Ground state of 13 particles with the Coulomb repulsion 1/r on a sphere under gravity

13 identical classical particles lie on the sphere ρ² + z² = 1, each with the energy U = 5(1 + z) (ρ is the distance from the z axis). Each of the 78 pairs adds v = 1/r, with r the straight-line distance. Enclose the lowest energy E₀ over all configurations.

Bounds are rounded outwards (lower ones down, upper ones up). Gaps come from the printed bounds.

The tangent in r² at r = 1.47 gives v ≥ 1.0204 − 0.15741r² (rounded outwards). All points lie in a ball of squared radius 1, so Σ_pairs r² ≤ 169, while U ≥ 0, and E₀ ≥ 52.9.

The best of 600 numerical descents (point group C6v), with its particles grouped by place on the meridian, and with distances and energies from the unrounded positions:
particles | ρ | z | azimuths φ (°) | nearest r | ΣU | Σv within
6 | 0.976 | −0.219 | 0 60 120 180 240 300 | 0.751 | 23.4444 | 11.2356
6 | 0.654 | −0.756 | 30 90 150 210 270 330 | 0.654 | 7.3167 | 16.7533
1 | 0 | −1 | – | 0.698 | 0 | 0
Pairs between rows add 32.4769 (1 with 2), 4.7993 (1 with 3), 8.5909 (2 with 3). The total, verified and rounded up, gives E₀ ≤ 104.618.

Let K(x, x′) = Σ_m K_m(s, s′) cos m(φ − φ′), s being the place on the meridian. If each K_m is a positive semidefinite form in a few functions of s, then Σ_ij K, with i = j included, is a sum of squares. Subtracting it and sharing the one-body terms among the pairs gives E₀ ≥ 78 min [v − 2K(x, x′) + W(x) + W(x′)] with W = [U − K(x, x)]/12. With functions adapted to the trial configuration above, a semidefinite program picks K at sampled positions, and the minimum is then bounded rigorously on small cells that cover all positions. Its dual, the relaxed optimum, is a pair distribution that no configuration need have. The table gives its (uncertified) particle count and mean z in zones cut midway between the rows above. Gaps are relative to 13a|v′(a)| = 18.6, with a = 0.698 the median nearest distance.
functions for m = 0, 1, … | relaxed optimum | lower bound | gap | seconds
4 1 1 | 4.06 at −0.15, 8.67 at −0.81, 0.27 at −0.98 | 94.3 | 55% | 4.0
5 3 2 1 | 7.39 at −0.34, 4.97 at −0.83, 0.64 at −0.98 | 102.33 | 12% | 4.4
7 5 3 3 1 1 | 7.06 at −0.31, 5.33 at −0.81, 0.61 at −0.96 | 103.842 | 4.2% | 5.4
9 7 6 5 4 3 2 1 | 6.65 at −0.26, 5.36 at −0.78, 0.99 at −1 | 104.533 | 0.46% | 8.2
12 10 9 8 7 6 5 4 3 2 1 | 6.63 at −0.26, 5.38 at −0.78, 0.99 at −1 | 104.558 | 0.32% | 13

A harmonic costs nothing on a thin ring where its own sum vanishes. On the trial's first row of 6, the unrounded angles give Σ_ij cos m(φ − φ′) = 0, 0, 0, 0, 0, 36, 0, 0, 0, 0 for m = 1 to 10. Of the best kernel's gap of 0.060 (with shares from unrounded values), 41% is the trial's Σ_ij K, led by m = 0 (38%). Passing from sampled positions to whole cells loses 29%, and the rest is pairs above the minimum.

The number n of particles with z > cos(21π/32) ≈ −0.471 is 6 in the trial and 6.57 in the best kernel's relaxed optimum. Adding up the table's zones by their means would give 6.63, but the cut runs through a zone. Once n is fixed, pairs with two, one or no particles there can have separate minima. For n = 6 a new kernel gives 15 × 1.337403 + 42 × 1.341151 + 21 × 1.341955 ≥ 104.570. One more kernel is made for n = 0 to 5 together and one for n = 7 to 13 together (46 s in all), and each n takes the best bound from any kernel, the earlier ones included:
n | E, at least
0 to 3 | 104.678
4 | 104.643
5 | 104.604
6 | 104.570
7 | 104.565
8 | 104.623
9 to 13 | 104.674
Bounds above 104.618 rule out all but n = 5 to 7 for a ground state. In all, 104.565 ≤ E₀ ≤ 104.618, a gap of 0.28% against the tangent's 278%.